Nine neutrons in the 0k17/2 shell with an attraction in J = 10 pairs alone: bounds on the lowest I = 7/2 level

Nine neutrons occupy one j = 17/2 orbit, a finite basis of 18 states. In MeV,
H = −n₁₀,
where n_J counts the pairs of angular momentum J = 0, 2, …, 16. The lowest level thus has as many J = 10 pairs as its quantum numbers permit. Bound E, the lowest of the 43 levels with total spin I = 7/2.

Bounds are rounded outwards (lower ones down, upper ones up), and the certificate's collected terms down. Gaps and percentages come from the printed numbers.

⟨H⟩ depends only on the mean n_J ≥ 0, so minimizing it under any conditions that every state obeys bounds E from below. There are 9·8/2 = 36 pairs, so E ≥ 36·(−1) = −36. Written as a sum over pairs, I² fixes X = 6 n₂ + 20 n₄ + 42 n₆ + 72 n₈ + 110 n₁₀ + 156 n₁₂ + 210 n₁₄ + 272 n₁₆ at I(I + 1) + 9·7·j(j + 1) = 63/4 + 20349/4 = 5103. These sum rules give −28.95, at n₁₀ = 521/18 and n₁₆ = 127/18.

The square of the rank-k multipole operator (k = 2, …, 17) can't be negative. Recoupled into pairs, it is G_k = 9 + 2 Σ R_k(J) n_J ≥ 0, with R_k(J) = −18{17/2 17/2 J; 17/2 17/2 k} (a 6j symbol). With v particles unpaired (the seniority), the quasi-spin Casimir gives n₀ = (9 − v)(11 − v)/36. The levels divide into 1 with v = 3, 9 with v = 5, 21 with v = 7 and 12 with v = 9, so n₀ ≤ 4/3.

Of these 17 inequalities the minimum violates six. Each step imposes the violated one that raises the bound most. Only the closest runners-up are named, and bounds come from the unrounded minima.
1. G₁₃ ≈ 9 − 2 n₀ + 0.9582 n₂ − 0.6115 n₄ + 0.2747 n₆ + 0.2067 n₈ − 0.6965 n₁₀ − 0.2793 n₁₂ − 0.0258 n₁₄ − 0.0005 n₁₆ is −11.2 there. Imposing G₁₃ ≥ 0 gives E ≥ −20.23, at n₂ ≈ 5.31, n₁₀ ≈ 20.22 and n₁₆ ≈ 10.47. In its place, G₅ (which was −18) would give −24.15, G₉ (which was −4.3) would give −24.78 and G₂ (which was −8.5) would give −24.84.
2. G₅ ≈ 9 − 2 n₀ − 0.983 n₂ + 0.4206 n₄ + 0.8345 n₆ + 0.0042 n₈ − 0.7209 n₁₀ − 0.0181 n₁₂ + 0.707 n₁₄ − 0.9303 n₁₆ is −20.5 there. Imposing G₅ ≥ 0 gives E ≥ −17.74, at n₂ ≈ 3.84, n₁₀ ≈ 17.73, n₁₄ ≈ 12.81 and n₁₆ ≈ 1.61. In its place, G₁₄ (which was −4.8) would give −18.47, G₈ (which was −1.9) would give −19.27 and G₁₂ (which was −2.5) would give −19.40.
3. G₉ = 9 − (222870 n₀ − 47265 n₂ − 38985 n₄ + 72885 n₆ − 66921 n₈ + 48371 n₁₀ − 43813 n₁₂ + 78416 n₁₄ + 11084 n₁₆)/111435 is −6.24 there. Imposing G₉ ≥ 0 gives E ≥ −15.68, at n₂ ≈ 0.745, n₈ ≈ 6.97, n₁₀ ≈ 15.68, n₁₄ ≈ 9.00 and n₁₆ ≈ 3.61. In its place, G₈ (which was −6.9) would give −16.49.
4. G₂ = 9 + (6460 n₀ + 5749 n₂ + 4195 n₄ + 2050 n₆ − 290 n₈ − 2285 n₁₀ − 3251 n₁₂ − 2360 n₁₄ + 1360 n₁₆)/3230 is −6.45 there. Imposing G₂ ≥ 0 gives E ≥ −14.16, at n₂ ≈ 1.70, n₄ ≈ 2.25, n₈ ≈ 4.09, n₁₀ ≈ 14.16, n₁₄ ≈ 9.01 and n₁₆ ≈ 4.79. In its place, G₁₄ (which was −3.7) would give −14.59.
5. G₈ = 9 + (74290 n₀ − 3335 n₂ − 26795 n₄ + 23035 n₆ − 2291 n₈ − 14603 n₁₀ + 21553 n₁₂ − 23888 n₁₄ − 8636 n₁₆)/37145 is −5.50 there. Imposing G₈ ≥ 0 gives E ≥ −13.91, at n₄ ≈ 1.19, n₆ ≈ 3.23, n₈ ≈ 4.66, n₁₀ ≈ 13.90, n₁₂ ≈ 1.07, n₁₄ ≈ 5.46 and n₁₆ ≈ 6.49. In its place, G₁₄ (which was −1.7) would give −14.11.
Now all 17 hold. For a certificate, subtract the conditions with rounded multipliers, collect terms, and give all 36 pairs the lowest coefficient:
H ≥ H − 0.1565 G₁₃ − 0.4885 G₅ − 0.4447 G₉ − 0.2205 G₂ − 0.1296 G₈ − 0.003549 (X − 5103)
≥ 5.1523 + 1.4792 n₀ − 0.2606 n₂ − 0.5293 n₄ − 0.5292 n₆ − 0.5292 n₈ − 0.5293 n₁₀ − 0.5292 n₁₂ − 0.5293 n₁₄ − 0.5293 n₁₆
≥ 5.1523 − 36·0.5293 ≥ −13.91.
Leaving out one group at a time, the linear program falls to −24.26 without the odd-rank G_k and to −15.68 without the even-rank G_k, and can spare seniority.

Trial states in this sector bound E from above. The one of seniority 3, with n_J ≈ 1.33, 1.14, 1.88, 3.19, 5.00, 4.76, 5.26, 7.02, 6.43, gives E ≤ −4.75. One of greatest G₂, with n_J ≈ 0.27, 2.29, 3.23, 3.89, 4.26, 4.06, 3.87, 5.46, 8.66, gives E ≤ −4.06. The best I = 7/2 vector in 1,598 determinants (0.2 s), with n_J ≈ 0.01, 1.01, 2.17, 3.62, 3.74, 8.50, 4.88, 5.57, 6.49, gives E ≤ −8.49. The best vector's excess of 5.42 MeV over −13.91 comes from the certificate's terms (multiplier times value in the unrounded state), led by 0.4885·3.62 for G₅ (33%), 0.4447·3.72 for G₉ (31%), 0.2205·3.34 for G₂ (14%), 0.1296·3.77 for G₈ (9%) and 0.1565·2.96 for G₁₃ (9%).

For O of the form a†a†a† (T1) or a†a†a (T2), the three-body terms of O†O + OO† ≥ 0 cancel, which leaves 46 matrix conditions on the n_J, of size ≤ 9. Step 5 violates 27, above all T2 at rank 13/2. That one implies −71 n₀ + 168 n₂ + 7 n₄ + 23 n₆ + 50 n₈ − 42 n₁₀ + 30 n₁₂ − 31 n₁₄ + 7 n₁₆ ≥ 0, where step 5 has −360, and this cut alone gives −12.67. With all 46, a minimum (uncertified) has n_J ≈ 0.02, 1.11, 1.58, 3.53, 3.69, 10.19, 3.86, 5.57, 6.47.
conditions | E ≥ | gap | time
sum rules | −28.95 | 576% | <1 ms
linear program | −13.91 | 153% | 2 ms
+ T1 | −12.69 | 118% | 30 ms
+ T2 | −10.20 | 48% | 90 ms
Gaps to the upper bound are shares of the 3.55 MeV of binding below −4.94, the mean energy of all states. So −10.20 ≤ E ≤ −8.49 MeV, with the lower bound from the T2 row, whose own certificate isn't printed.

Nearby spins have these numbers of levels, two lower bounds and upper bound.
I | levels | linear program | + T1, T2 | E ≤
1/2 | 11 | −13.96 | −9.96 | −6.76
3/2 | 24 | −13.95 | −10.04 | −8.35
5/2 | 34 | −13.93 | −10.14 | −7.53
7/2 | 43 | −13.91 | −10.20 | −8.49
9/2 | 56 | −13.87 | −10.17 | −8.25
11/2 | 62 | −13.83 | −10.15 | −8.19
13/2 | 69 | −13.79 | −10.11 | −8.58
15/2 | 76 | −13.73 | −10.07 | −8.17
The ground state lies at or below −8.58. Run on all 40 possible spins, listed or not, the linear program leaves I ≤ 75/2 for it, the least bound among the rest being −8.08 at I = 77/2. Adding T1 and T2 leaves I ≤ 45/2, the least bound among the rest being −8.48 at I = 47/2.